Onsager's bound for 61 line charges in a round harmonic trap

61 classical line charges (or point vortices) move in a plane: 50 of kind A (charge q = 2, stiffness s = 1), 8 of kind B (charge q = 2, stiffness s = 2) and 3 of kind C (charge q = 3, stiffness s = 3). A pair at distance r has the energy −qq′ ln r, and the trap gives each particle qsρ²/2, where ρ is its distance from the centre. Enclose the lowest energy E₀.

Bounds are rounded outwards (lower ones down, upper ones up). Percentage gaps come from the printed bounds.

Onsager's idea is to smear each charge over a disc of radius a. By Newton's theorem that can only lower the repulsions, and it adds the self-energy q²(1/8 − ½ ln a). The result is a charged fluid, whose energy is convex in its density, so it can't lie below the fluid's equilibrium.

The fluid. A layer that encloses the charge y balances at ρ² = y/s, and adds (y/2)(1 − ln(y/s)) per unit charge, whose integral is y²(3/8 − ¼ ln(y/s)). Stiffer kinds lie inside, with empty gaps between them.
kind | y | ρ | energy
C | 0 to 9 | 0 to 1.732 | 8.13
B | 9 to 25 | 2.121 to 3.536 | −160.19
A | 25 to 125 | 5 to 11.18 | −12732.65
The total is −12884.71.

Smearing also raises a particle's trap energy by (1/4)qsa². The two costs are least at a² = q/s, when the disc has the fluid's density, and then total q²(3/8 − ½ ln a). The table uses the unrounded a.
kind | a | cost each | cost in all
A | 1.4142 | 0.80685 | 40.34
B | 1 | 1.5 | 12.00
C | 1 | 3.375 | 10.13
Subtracting 62.47 gives E₀ ≥ −12947.18.

The best of 300 numerical descents gives −12947.18 ≤ E₀ ≤ −12943.54. Its particles lie at these ρ:
kind | fluid | crystal | 2a | median distance to the nearest particle of any kind
A | 5.00–11.18 | 13 at 5.99–6.43, 13 at 7.81–8.01, 24 at 9.56–10.21 | 2.83 | 2.36
B | 2.12–3.54 | 8 at 2.75–2.91 | 2.00 | 2.02
C | 0.00–1.73 | 3 at 1.01 | 2.00 | 1.75

Overlapping discs account for 9.0% of the gap (uncertified, from unrounded values): 69 AA pairs within 2.83, the closest at 2.29 (8.4%); 3 BC pairs within 2.00, the closest at 1.90 (under 0.1%) and 3 CC pairs within 2.00, the closest at 1.75 (0.6%). The rest is the smeared crystal's energy above the fluid's. Relative to Σq² = 259, the gap is 1.4%. Other shapes, each at its best size, do no better:
smearing | lower bound | gap
hollow rings | −12959.7 | 6.2%
Gaussian clouds | −12952.18 | 3.3%
discs of one radius, 1.276 | −12950.25 | 2.6%